The vertical singlet–triplet gap of BSe⁻, by partitioning

BSe⁻ has a bond of 1.84 Å, with z pointing from B to Se. Ĥ is the Coulomb Hamiltonian of 10 electrons (30 more are frozen) in 8 orbitals: 8σ² 9σ² 4π⁴ 10σ² of Hartree–Fock (RHF) in aug-cc-pVDZ, and the 3 virtual combinations closest to the STO-3G space. Its rounded integrals define a finite-basis problem, not the continuum one. Energies are in mEh, with totals counted from E(RHF) = −2424.499 Eh. The Fock levels are 8σ −685 (79% on Se), 9σ −319 (60% on Se), 4π −151 (86% on Se), 10σ −117 (79% on B), 5π 413 (86% on B) and 11σ 700 (59% on B). Percentages are uncertified weights of orbitals on atoms and, below, of vectors in excitations i → a of the RHF determinant (only the largest are listed). The active orbitals are then relaxed to minimize the mean energy of the two states below (CASSCF), and keep their names.

Bound G = E(triplet) − E(singlet) between the lowest states of each spin in these orbitals (labels in C₂v), from growing sets of perturbatively selected configurations. Bounds are rounded outwards. Widths are taken from the printed bounds; other table entries, intermediate steps and diagnostics use unrounded values.

As an exception, the bounds on G come from the printed bounds on the two energies. The Ritz bound U is rounded up.

Each set starts from the heaviest configuration in its spin's lowest state, as found by an untimed diagonalization. The kept configurations give a Ritz bound U, with residual r. Replacing Ĥ's block among the others by anything smaller gives a lower bound, as a small Schur complement. Two choices are a flat floor q, and a scaled diagonal U + κ(D − U), with D each configuration's mean energy. The best q and κ are found from that whole block, and proved by Cholesky factorizations. For small r, the scaled bound is usually about U − e₂/κ, where e₂ = Σr²/(D − U) is the second-order correction.

The singlet (328 ¹A₁ states) starts from RHF's occupations. Its largest second-order terms are 20.9 (4π² → 5π²), 13.4 (4π 10σ → 5π 11σ) and 13.2 (9σ 4π → 5π 11σ). With a residual norm of 248.63 and q = 147, the flat bound is 75.05 − √(71.95² + 248.63²) ≈ −183.8.
kept | ms | U | ‖r‖ | q | flat bound | e₂ | κ | scaled bound | state that limits κ
1 | 13 | 3.1 | 249 | 147 | −183.8 | 78.2 | 0.39 | −132.2 | 77% 4π → 5π
4 | 12 | −11.0 | 219 | 149 | −168.9 | 53.2 | 0.41 | −113.9 | 77% 4π → 5π
13 | 12 | −30.5 | 172 | 162 | −159.9 | 29.2 | 0.47 | −90.3 | 74% 4π → 5π
34 | 12 | −51.9 | 102 | 445 | −82.9 | 7.51 | 0.61 | −66.8 | 21% 4π³ → 5π³
73 | 16 | −56.3 | 66.3 | 509 | −65.6 | 2.61 | 0.63 | −61.0 | 28% 4π² → 5π²
148 | 25 | −58.40 | 33.4 | 810 | −59.86 | 0.523 | 0.71 | −59.19 | 20% 8σ 9σ 4π² → 5π⁴
With 73 kept, the scaled bound is 2.1 under the uncertified −58.943, and the flat one 6.7.

The triplet (384 ³B₁ states) starts from 10σ → 5π. Its largest second-order terms are 12.0 (4π² 10σ → 5π³), 10.9 (9σ 4π 10σ → 5π² 11σ) and 7.06 (9σ 4π → 5π²). With a residual norm of 223.23 and q = 199, the flat bound is 139.18 − √(59.82² + 223.23²) ≈ −92.0.
kept | ms | U | ‖r‖ | q | flat bound | e₂ | κ | scaled bound | state that limits κ
1 | 18 | 79.4 | 223 | 199 | −92.0 | 64.3 | 0.34 | −43.9 | 54% 4π 10σ → 5π²
6 | 17 | 64.2 | 199 | 235 | −78.4 | 44.2 | 0.47 | −15.4 | 70% 4π 10σ → 5π²
18 | 17 | 51.7 | 173 | 259 | −49.4 | 30.3 | 0.51 | −2.3 | 53% 4π 10σ → 5π²
43 | 18 | 33.3 | 109 | 339 | −23.9 | 8.91 | 0.61 | 16.8 | 22% 9σ 4π³ → 5π⁴
86 | 23 | 26.8 | 62.0 | 339 | 10.8 | 2.37 | 0.65 | 22.8 | 29% 4π² 10σ → 5π³
176 | 37 | 24.68 | 25.9 | 387 | 22.09 | 0.318 | 0.68 | 24.18 | 25% 4π → 11σ
With 86 kept, the scaled bound is 1.5 under the uncertified 24.329, and the flat one 14. Ignoring the signs outside the kept 86, as Gershgorin's discs do, would cut κ from 0.65 to −0.05.

Factorizations show that no other symmetry of either spin in this space falls below its bound. Row by row, with the better lower bound, G lies in [−47.0, 211.6], [−4.4, 178.1], [28.2, 142.0], [68.7, 100.1], [79.1, 87.8] and [82.58, 83.87]. The last is [2.247, 2.283] eV, with a width of 1.5% of the uncertified |G| = 83.27 mEh. In this space the singlet is lower, as row 3 is the first to show.

Varying B–Se, with new orbitals and about 45% kept:
B–Se | singlet | energy | triplet | energy | G
1.60 Å | ¹A₁, 94% RHF's occupations | [−13.05, −12.62] | ³B₁, 94% 10σ → 5π | [75.63, 75.90] | [88.25, 88.95]
1.84 Å | ¹A₁, 92% RHF's occupations | [−59.19, −58.40] | ³B₁, 90% 10σ → 5π | [24.18, 24.68] | [82.58, 83.87]
2.20 Å | ¹A₁, 88% RHF's occupations | [−34.3, −33.0] | ³B₁, 83% 10σ → 5π | [42.36, 43.06] | [75.36, 77.36]
2.50 Å | ¹A₁, 82% RHF's occupations | [3.61, 4.48] | ³B₁, 82% 10σ → 5π | [71.53, 72.40] | [67.05, 68.79]
2.90 Å | ¹A₁, 67% RHF's occupations | [48.20, 48.85] | ³A₁, 69% 4π → 5π | [85.5, 87.9] | [36.65, 39.70]

So G falls at each step from 1.60 Å to 2.90 Å.